Is Seidl's plan optimal for three electrons with a softened Coulomb repulsion?

On a continuous line, the unit cells from x = 0 to 9 have constant densities ρ = A 0.85, B 0.6, C 0.4, D 0.3, E 0.25, F 0.2, G 0.15, H 0.15, J 0.1. Pairs at distance d repel with w = 1/√(d² + 9). V is the least mean repulsion of any plan, a joint distribution of the 3 positions with density ρ.

Bounds on V are rounded outwards (lower ones down, upper ones up), and percentages come from the printed numbers. Numbers after “at least” are rounded down, and those after “within” up, as is the constant κ.

With ∫xρ = 8.55 and ∫x²ρ = 41.10, the mean d² of a pair is at most (41.10 − 73.1/3) ≈ 16.7, which would need a fixed centre of mass. As w is falling and convex in d², V ≥ 0.591.

The running totals of ρ are 0.85, 1.45, 1.85, 2.15, 2.4, 2.6, 2.75, 2.9, 3. Seidl's plan puts particles where they reach t, t + 1 and t + 2, for t uniform in (0, 1), moving linearly through
t | positions | repulsion, at the unrounded positions
0 | 0, 1.25, 3.5 | 0.791
0.15 | 0.18, 1.5, 4 | 0.767
0.4 | 0.47, 1.92, 5 | 0.717
0.45 | 0.53, 2, 5.25 | 0.704
0.6 | 0.71, 2.38, 6 | 0.668
0.75 | 0.88, 2.75, 7 | 0.622
0.85 | 1, 3, 7.67 | 0.594
0.9 | 1.08, 3.17, 8 | 0.582
1 | 1.25, 3.5, 9 | 0.547
Integrating over t gives V ≤ 0.6838955. The plan would be optimal if w were convex in d, but w is concave below d ≈ 2.12. The tangent at d = 3.82 stays under w down to 0, and using it on that stretch makes w convex and gives V ≥ 0.6678860. The two differ because neighbours come within 1.25.

A plan on cell centres becomes a continuous one, with the same distances, when all particles slide together across their cells. This one gives V ≤ 0.6885:
probability | cells | d | repulsion, rounded
0.25 | ABE | 1, 4, 3 | 0.3162 + 0.2000 + 0.2357 = 0.7519
0.05 | ABF | 1, 5, 4 | 0.3162 + 0.1715 + 0.2000 = 0.6877
0.15 | ACG | 2, 6, 4 | 0.2774 + 0.1491 + 0.2000 = 0.6265
0.15 | ACH | 2, 7, 5 | 0.2774 + 0.1313 + 0.1715 = 0.5802
0.1 | ACJ | 2, 8, 6 | 0.2774 + 0.1170 + 0.1491 = 0.5435
0.15 | ADD | 3, 3, 0 | 0.2357 + 0.2357 + 0.3333 = 0.8047
0.15 | BBF | 0, 4, 4 | 0.3333 + 0.2000 + 0.2000 = 0.7333

For a lower bound, take any plan and round each coordinate up or down at random, independently and without bias, to a mesh of spacing h. That adds a variance of h²/6 on average, so if w″ ≤ κ the repulsion rises by at most κh²/6 for each pair, or κh²/2 in all. Here w″ peaks at d² = 13.5, and κ = 0.0075 suffices. Whatever the plan, each cell's weight goes equally to its ends, giving node occupations m. So for any potential u on the nodes, the rounded plan costs at least the mesh bound, Σmu + min(repulsion − Σu), minimized over all their configurations. For h = 1, with an optimal u rounded:
x = 0, 1, 2, 3, 4, 5, 6, 7, 8, 9: m = 0.425, 0.725, 0.5, 0.35, 0.275, 0.225, 0.175, 0.15, 0.125, 0.05; u = 0.2547, 0.316, 0.3285, 0.3226, 0.2666, 0.1964, 0.1383, 0.083, 0.0367, 0
Rounded down, Σmu is 0.77325 and the minimum is −0.09518, with particles at 1, 3 and 7.

Finer meshes, with upper bounds from sliding plans across cells of side h (the best of which stands for V in gap/V), give
h | nodes | mesh bound | κh²/2, rounded up | V ≥ | V ≤ | gap/V | time
1 | 10 | 0.6780 | 0.0038 | 0.6742 | 0.6885 | 2.1% | 0.02 s
1/2 | 19 | 0.68174 | 0.00094 | 0.68080 | 0.68362 | 0.41% | 0.02 s
1/4 | 37 | 0.68232 | 0.00024 | 0.68208 | 0.68297 | 0.13% | 0.03 s
1/8 | 73 | 0.682573 | 0.000059 | 0.682514 | 0.682694 | 0.026% | 0.08 s
1/16 | 145 | 0.682611 | 0.000015 | 0.682596 | 0.682641 | 0.0066% | 0.4 s
1/32 | 289 | 0.6826197 | 0.0000037 | 0.6826160 | 0.6826284 | 0.0018% | 3 s

In the finest mesh plan, particles come as close as 0.031, and the centre of mass has variance 0.53, against 0.71 in Seidl's. A particle's mean distance to its nearest neighbour, by its cell, is (uncertified)
cell | A | B | C | D | E | F | G | H | J
Seidl's plan | 1.54 | 1.55 | 1.74 | 2.25 | 2.79 | 3.37 | 3.94 | 4.56 | 5.17
mesh plan | 1.86 | 0.83 | 1.91 | 1.60 | 2.81 | 3.85 | 4.03 | 4.66 | 5.29

The best of these bounds are 0.6826160 ≤ V ≤ 0.6826284, so Seidl's plan is too high by at least 0.18%. Changing the range in w = 1/√(d² + s), and taking the better of the mesh h = 1/16 and the bounds from Seidl's plan:
s | V ≥ | V ≤ | Seidl's plan | which is
1 | 1.019119 | 1.019122 | 1.019122 | within 0.00030%, but not proved optimal
4 | 0.830505 | 0.830623 | 0.830926 | too high by at least 0.036%
25 | 0.49063 | 0.49065 | 0.49401 | too high by at least 0.68%
81 | 0.30708 | 0.30709 | 0.30884 | too high by at least 0.56%